Closed-form bounds for an acyclic C₁₄H₁₆ non-Kekulé diradical in the Hubbard model

The molecule is C₁₄H₁₆, with the SMILES [CH2]C(=C)C(=CC=CC(=C)C=C)C([CH2])=C. Its 14 carbons, numbered in that order, have one π orbital each, and the 13 bonds are 1–2–3, 4–5–6–7–8–9, 10–11, 12–13, 2–4, 4–12, 8–10 and 12–14. The Hamiltonian is H = −t Σ hᵢⱼ + U Σ nᵢ↑nᵢ↓, where hᵢⱼ = Σσ (c†ᵢσ cⱼσ + h.c.) hops along a bond. Here t = 1 and U = 1, so energies are in units of t.

We bracket E₀, the lowest energy of this finite lattice model with 14 π electrons, from the bond graph and its spectrum. Working figures are rounded, while bounds come from interval arithmetic.

Bounds are rounded outwards (lower ones down, upper ones up), and working figures to the nearest. Gaps and percentages come from the printed bounds, and a percentage after “at least” is rounded down.

The graph is bipartite, with the eight atoms 1, 3, 4, 6, 8, 11, 13 and 14 on one sublattice and six on the other, so by Lieb's theorem the ground state has spin 1. Its adjacency matrix A has two zero eigenvalues, and the others are ±x, where y = x² solves y⁶ − 13y⁵ + 62y⁴ − 134y³ + 131y² − 48y + 4 = 0. So x = 2.2027, 1.9418, 1.4142, 1.3075, 0.7429 and 0.3404. Dropping the repulsion gives E₀ ≥ −2Σx ≥ −15.900.

At half filling the repulsion equals 0.5Σ(nᵢ − 1)². Give each atom all of its repulsion and half of each hop. Its d neighbours act as one orbital with hopping √d/2, so that star's lowest energy is 0.25 − √(0.0625 + d). With six of degree 1, four of degree 2 and four of degree 3, E₀ ≥ −6×0.7808 − 4×1.1862 − 4×1.5000 = −15.4296.

Langer and Mattis's bound splits H − 3.5 by spin, into two copies of Tσ + 0.25Σsᵢ(nᵢσ − ½), where Tσ is one spin's hopping and sᵢ = 2nᵢ,−σ − 1 = ±1 is conserved. With s the diagonal matrix of those signs, each is at least −½tr√(A² + 0.0625 − 0.25(As + sA)). Changing sign on one sublattice reverses only the last term, so by concavity it can be dropped:
E₀ ≥ 3.5 − tr√(A² + 0.0625) ≈ 3.5 − 2(2.2168 + 1.9578 + 1.4361 + 1.3312 + 0.7838 + 0.4223) − 2×0.25 = −13.2960, and the certified bound is E₀ ≥ −13.297.

For upper bounds, let the two spins fill the negative levels of −A with opposite staggered potentials ±Δ. At Δ = 0.1, with ω = √(x² + Δ²), each eigenvalue ±x contributes −x²/ω to the hopping energy and Δ/ω to the total staggered moment.

x | eigenvalues | ω | x²/ω | Δ/ω
2.2027 | 2 | 2.2050 | 2.2004 | 0.0454
1.9418 | 2 | 1.9444 | 1.9392 | 0.0514
1.4142 | 2 | 1.4177 | 1.4107 | 0.0705
1.3075 | 2 | 1.3113 | 1.3037 | 0.0763
0.7429 | 2 | 0.7496 | 0.7363 | 0.1334
0.3404 | 2 | 0.3548 | 0.3266 | 0.2818
0.0000 | 2 | 0.1000 | 0.0000 | 1.0000

The hopping energy is −15.8338, and the moment per atom is m = 0.23697. Each atom's double occupancy is (1 − mᵢ²)/4, and uneven moments only lower the total, so this spin-density wave's repulsion is at most 3.5(1 − m²) ≈ 3.3035, and E₀ ≤ −12.530. A self-consistent unrestricted determinant reaches −12.690, with |n↑ − n↓| = 0.58 (1, 3, 13, 14), 0.11 (9), 0.10 (2, 5, 12), 0.09 (4, 7), 0.05 (6), 0.03 (8), 0.02 (11) and 0.01 (10) on the atoms in brackets.

A product of singlets puts the two-electron ground state on 2–3, 4–5, 6–7, 8–9, 10–11 and 12–14 (0.5 − √4.25 = −1.5616 each), and leaves one electron on each of atoms 1 and 13. The other seven bonds average to zero, so E₀ ≤ −9.369.

With the unrestricted determinant, −13.297 ≤ E₀ ≤ −12.690, a gap of 4.8% of that state's binding energy from separate atoms. A matrix-product state of bond dimension 200 reaches −12.945, so at least 42% of that gap is on the upper side. Redoing the closed-form constructions at other U gives:

U | E₀ ≥ | ≤ spin-density wave | ≤ product of singlets | gap to the best of these
0.5 | −14.503 | −14.196 | −10.593 | 2.2%
2 | −11.329 | −9.578 | −7.416 | 18%
4 | −8.568 | −5.920 | −4.970 | 45%
8 | −5.529 | −3.170 | −2.832 | 74%
16 | −3.094 | −1.614 | −1.477 | 92%